TE gap above band 6 of a hexagonal photonic crystal of round holes, with plane group p3m1

Light in the plane of an infinite crystal obeys −∇·(∇H/ε) = (2πν)² H, for the field perpendicular to the plane, where ν is 1 over the vacuum wavelength. The cell is spanned by two unit vectors 120° apart. With centres in fractional coordinates, ε = 2 in discs of radius 0.2 centred at (0.15, 0.3), (0.15, 0.85) and (0.7, 0.85); and ε = 16 elsewhere. Bound max ν₆(k) and min ν₇(k) over the Brillouin zone.

Bounds, including that on |k|, are rounded outwards (lower ones down, upper ones up). So are the percentages that bound gap/midgap, which come from the printed bounds on ν.

Wave vectors are listed in the reciprocal basis, so exp(2πi G·r) is periodic for integers G = (h, j), and |G|² = (4/3)[h² + hj + j²]. The discs fill f = 3×π×0.2²/(√3/2) ≈ 0.4353 of the cell. So 1/ε has mean 0.2529 and Fourier coefficients (7/16) × f F S, where F = 2J₁(x)/x at x = 2π|G| × radius, and S is the mean of exp(−2πi G·r) over the centres. These are the first few, with each entry calculated from unrounded values:

G | G² | x | F | S | coefficient
(1, 0) | 4/3 | 1.45 | 0.759 | 0.289 − 0.222i | 0.0417 − 0.0321i
(1, 1) | 4 | 2.51 | 0.393 | −0.301 | −0.0225
(2, 0) | 16/3 | 2.90 | 0.258 | −0.476 − 0.830i | −0.0234 − 0.0408i
(2, 1) | 28/3 | 3.84 | −0.002 | −0.074 − 0.407i | 0.00002 + 0.0001i
(3, 0) | 12 | 4.35 | −0.087 | −0.364 − 0.402i | 0.0060 + 0.0066i
(2, 2) | 16 | 5.03 | −0.131 | 0.873 | −0.0219
(3, 1) | 52/3 | 5.23 | −0.132 | 0.214 + 0.119i | −0.0054 − 0.0030i

Write [g] for a function's matrix in the kept plane waves. Ritz's method, with [1/ε], gives upper bounds. By Cauchy–Schwarz, multiplication by a positive g is at least the operator that is [1/g]⁻¹ on those waves and 0 on the rest. Apply that to g = 1/ε − 1/c, with a constant c > 16. The omitted waves then decouple and see ε = c. So replacing [1/ε] by 1/c + [1/g]⁻¹ gives lower bounds, so long as each omitted wave has |k + G|² ≥ cν².

Symmetry and time reversal leave 1/12 of the zone, a triangle with corners Γ = (0, 0), M = (1/2, 0) and K = (1/3, 1/3). There |k| ≤ 0.667, so c = (least omitted |G| − 0.667)²/0.63², rounded down, serves up to ν = 0.63. The usual inverse rule, [ε]⁻¹, is the limit c → ∞, which has no such guarantee. Where a coarse search puts the edges:

waves | next G² | c | ν₆ at M | ν₇ at M | ν₇ by the inverse rule | time
19 | 28/3 | 14.3 | ≤ 0.640, no lower bound | ≤ 0.723, no lower bound | 0.559 | 4 ms
61 | 76/3 | 48 | [0.479, 0.542] | [0.551, 0.612] | 0.560 | 14 ms
199 | 76 | 163 | [0.485, 0.511] | [0.562, 0.589] | 0.563 | 0.1 s
595 | 676/3 | 518 | [0.487, 0.498] | [0.564, 0.579] | 0.565 | 2.2 s

With 595 waves, the symmetry points and corners have:

k | vacuum ν² | ν₆ | ν₇
Γ | 0, 4/3 (×6) | [0.425, 0.436] | [0.567, 0.592]
M | 1/3 (×2), 1 (×2), 7/3 (×4) | [0.487, 0.498] | [0.564, 0.579]
K | 4/9 (×3), 16/9 (×3), 28/9 (×6) | [0.476, 0.488] | [0.575, 0.590]

The quadratic form is convex in k. So on a triangle, the top Ritz value in the centre's six lowest states is greatest at a corner, and bounds ν₆ from above. Five triangles give ν₆ ≤ 0.510:

corners | its ν there
Γ, (1/4, 0), (1/6, 1/6) | 0.439, 0.472, 0.488
(1/6, 1/6), (1/3, 1/12), K | 0.499, 0.498, 0.509
(1/4, 0), (1/3, 1/12), (1/6, 1/6) | 0.472, 0.498, 0.485
(1/4, 0), M, (1/3, 1/12) | 0.478, 0.510, 0.495
(1/3, 1/12), M, K | 0.505, 0.509, 0.498

For ν₇, take the lower-bound form, replace it by its tangent in k at the centre, and add a large penalty, of rank six, on its own six lowest states there. The least eigenvalue is then at most ν₇², and concave in k, so it's least at a corner. Five triangles give ν₇ ≥ 0.551:

corners | its ν there
Γ, (1/4, 0), (1/6, 1/6) | 0.551, 0.585, 0.576
(1/6, 1/6), (1/3, 1/12), K | 0.568, 0.566, 0.556
(1/4, 0), (1/3, 1/12), (1/6, 1/6) | 0.586, 0.567, 0.581
(1/4, 0), M, (1/3, 1/12) | 0.583, 0.554, 0.569
(1/3, 1/12), M, K | 0.560, 0.556, 0.566

Now bisect the worst cell repeatedly, each half keeping its parent's bound if that is better.

triangles | max ν₆ ≤ | min ν₇ ≥ | gap/midgap ≥ | time
1 + 1 | 0.538 | 0.507 | not proved | 1.6 s
5 + 5 | 0.510 | 0.551 | 7.7% | 7.5 s
20 + 20 | 0.501 | 0.562 | 11.4% | 29 s
80 + 80 | 0.498 | 0.564 | 12.4% | 120 s

So 0.498 < ν < 0.564 has no TE mode. Conversely ν₆ ≥ 0.487 at M and ν₇ ≤ 0.579 there too, which encloses both edges and limits the ratio to 17.3%. Before rounding, the cutoff's uncertainty in those two levels makes up nearly all of the enclosures' combined width. The Ritz states of ν₆ at M and ν₇ at Γ hold 90% and 50% of their electric energy where ε = 16.

With 301 waves and other sizes:

radius | max ν₆ | min ν₇
0.17 | [0.450, 0.463] | [0.478, 0.506]
0.19 | [0.473, 0.488] | [0.532, 0.568]
0.21 | [0.500, 0.529] | [0.582, 0.605]

Raising ε anywhere lowers every frequency, so 0.529 < ν < 0.532 stays free of TE modes even if each radius errs independently by up to 0.01.